Free energy of the Ising antiferromagnet in a field on a two-dimensional net with coordination 3, 4 and 5

The infinite net has sites A, B and C in each cell (x,y). The bonds are A–A(1,0), A–B, B–C, B–C(−1,0), B–C(0,−1), C–C(1,0) and their translates, where a bare letter means cell 0. Each site has a spin + or −, and δᵢⱼ is 1 for equal spins and 0 otherwise, while uᵢ is 1 for + and 0 for −. The Boltzmann weight has a factor (1/3)^δᵢⱼ for each bond and (5/2)^uᵢ for each site. Up to a shift of the energy's zero, that is H = −ΣJσᵢσⱼ − hΣσᵢ with βJ = −0.549 and βh = 0.458. Z sums these weights on a box of N sites with free boundaries. Bound p = lim (ln Z)/N, which is −βf per site.

Bounds are rounded outwards (lower ones down, upper ones up). Gaps and percentages come from the printed numbers.

Label sublattices by x mod 2, and give the states +, − independent probabilities (21/22, 1/22) on A₀; (1/9, 8/9) on A₁; (1/4, 3/4) on B₀; (13/14, 1/14) on B₁; (17/18, 1/18) on C₀; (1/11, 10/11) on C₁. By Gibbs–Bogoliubov, p is at least any state's entropy plus its mean log weight, here 0.31210 + 0.57413 ln(1/3) + 0.54660 ln(5/2), so p ≥ 0.1821.

Order the sites by y, then x, then letter, and write the weight as a product of one factor W per site, which depends on that site and on a few earlier ones, its shield. Summing over the last site turns its W into a number R(shield), and so on backwards, so each site multiplies Z by between min R and max R. Moving a positive factor from some sites in one W to their translates in another leaves p unchanged, and can make R more even. Each site is numbered 0, and its shield 1, 2, … is the first k of its list, but always includes those before the semicolon, with which it interacts.
A: A(−1,0); C(−1,0), C(0,−1), C(1,−1), C(2,−1), C(3,−1), C(4,−1), C(5,−1), C(−2,0), C(6,−1)
B: A, C(−1,0), C(0,−1); C(1,−1), C(2,−1), C(3,−1), C(4,−1), C(−2,0), C(5,−1), C(−3,0)
C: B, C(−1,0); C(1,−1), C(2,−1), A, C(3,−1), C(4,−1), C(−2,0), C(5,−1), C(−3,0)

With nothing moved, only the sites that interact with site 0 matter.
A: W = (1/3)^δ₀₁ · (5/2)^u₀, so R(+) = 5/6 + 1 = 11/6, R(−) = 5/2 + 1/3 = 17/6.
B: W = (1/3)^(δ₀₁ + δ₀₂ + δ₀₃) · (5/2)^u₀, so R(+++) = 5/54 + 1 = 59/54, R(++−) = R(+−+) = R(−++) = 5/18 + 1/3 = 11/18, R(+−−) = R(−+−) = R(−−+) = 5/6 + 1/9 = 17/18, R(−−−) = 5/2 + 1/27 = 137/54.
C: W = (1/3)^(δ₀₁ + δ₀₂) · (5/2)^u₀, so R(++) = 5/18 + 1 = 23/18, R(+−) = R(−+) = 5/6 + 1/3 = 7/6, R(−−) = 5/2 + 1/9 = 47/18.
Hence 11/6 × 11/18 × 7/6 ≤ e^(3p) ≤ 17/6 × 137/54 × 47/18, and 0.089 ≤ p ≤ 0.978.

At k = 1, move factors from 1,2 of C to 0,2 of B; 1 of A to 0 of A; 1 of B to 0 of A; 2 of B to 0 of C; 3 of B to 0 of C; 1 of C to 0 of B and 2 of C to 0 of C.
A: W = (1/3)^δ₀₁ · (5/2)^u₀ · (4/5)^(2u₀ − u₁), so R(+) = 2/3 + 5/4 = 23/12, R(−) = 8/5 + 1/3 = 29/15.
B: W = (1/3)^(δ₀₁ + δ₀₂ + δ₀₃) · (5/2)^u₀ · (5/3)^δ₀₂ · (5/4)^(u₁ + u₂ + u₃) · (7/8)^u₀, so R(+++) = 0.264 + 1.953 = 2.217, R(++−) = R(−++) = 0.633 + 0.521 = 1.154, R(+−+) = 0.380 + 0.868 = 1.248, R(+−−) = R(−−+) = 0.9115 + 0.2315 = 1.143, R(−+−) = 1.519 + 0.139 = 1.658, R(−−−) = 2.1875 + 0.0617 ≈ 2.249.
C: W = (1/3)^(δ₀₁ + δ₀₂) · (5/2)^u₀ · (3/5)^δ₁₂ · (4/5)^(2u₀) · (8/7)^(−u₀ + u₁ + u₂), so R(++) = 0.1219 + 0.7837 = 0.9056, R(+−) = R(−+) = 0.5333 + 0.3810 = 0.9143, R(−−) = 0.8400 + 0.0667 = 0.9067.
Hence, rounding outwards, 23/12 × 1.142 × 0.9055 ≤ e^(3p) ≤ 29/15 × 2.250 × 0.9143, and 0.228 ≤ p ≤ 0.461.

Next, arbitrary moved factors are optimized for each side separately, the lower one by a local search. The upper bound is then the Markov entropy decomposition, which replaces the entropy per site by that of a site given its shield. Gaps are relative to Δ = p − 0.0527, the gain over uniformly random states, which is 0.264 at the midpoint of the best bounds.
k | shield states | p ≥ | p ≤ | gap/Δ | time
1 | 14 | 0.235 | 0.456 | 84% | 0.1 s
2 | 16 | 0.235 | 0.419 | 70% | 0.1 s
3 | 24 | 0.273 | 0.369 | 36% | 0.1 s
4 | 48 | 0.298 | 0.345 | 18% | 0.1 s
6 | 192 | 0.3143 | 0.3198 | 2.1% | 0.2 s
8 | 768 | 0.3160 | 0.3182 | 0.83% | 2 s
10 | 3,072 | 0.31665 | 0.31753 | 0.33% | 38 s

Adding C(1,−1) for A, C(1,−1) for B and C(2,−1) for C at k = 4 divides the gap by 2.0, while adding C(−1,0) for A at k = 2 removes 17% of it. The Bethe approximation, 0.3624, lies 17% of Δ above the best upper bound. At k = 6, the upper bound is 0.978 with nothing moved, 0.6098 with one-site factors, 0.3306 with pairs, 0.3215 with triples and 0.3198 with four-site factors, as with all factors.

The local distribution that attains the k = 10 upper bound has, uncertified, ⟨δᵢⱼ⟩ = 0.317 and ⟨uᵢ⟩ = 0.553, against 0.287 and 0.547 in the product state. With the weight (5/2)^(uᵢ) changed to w^(uᵢ), the bounds on p are these.
w | product state ≥ | k = 6 ≥ | k = 6 ≤
4/3 | −0.151 | −0.0225 | −0.0161
5/3 | −0.035 | 0.0944 | 0.1005
2 | 0.061 | 0.1920 | 0.1979
5/2 | 0.182 | 0.3143 | 0.3198
3 | 0.282 | 0.4164 | 0.4216
4 | 0.445 | 0.5816 | 0.5863
6 | 0.684 | 0.8231 | 0.8271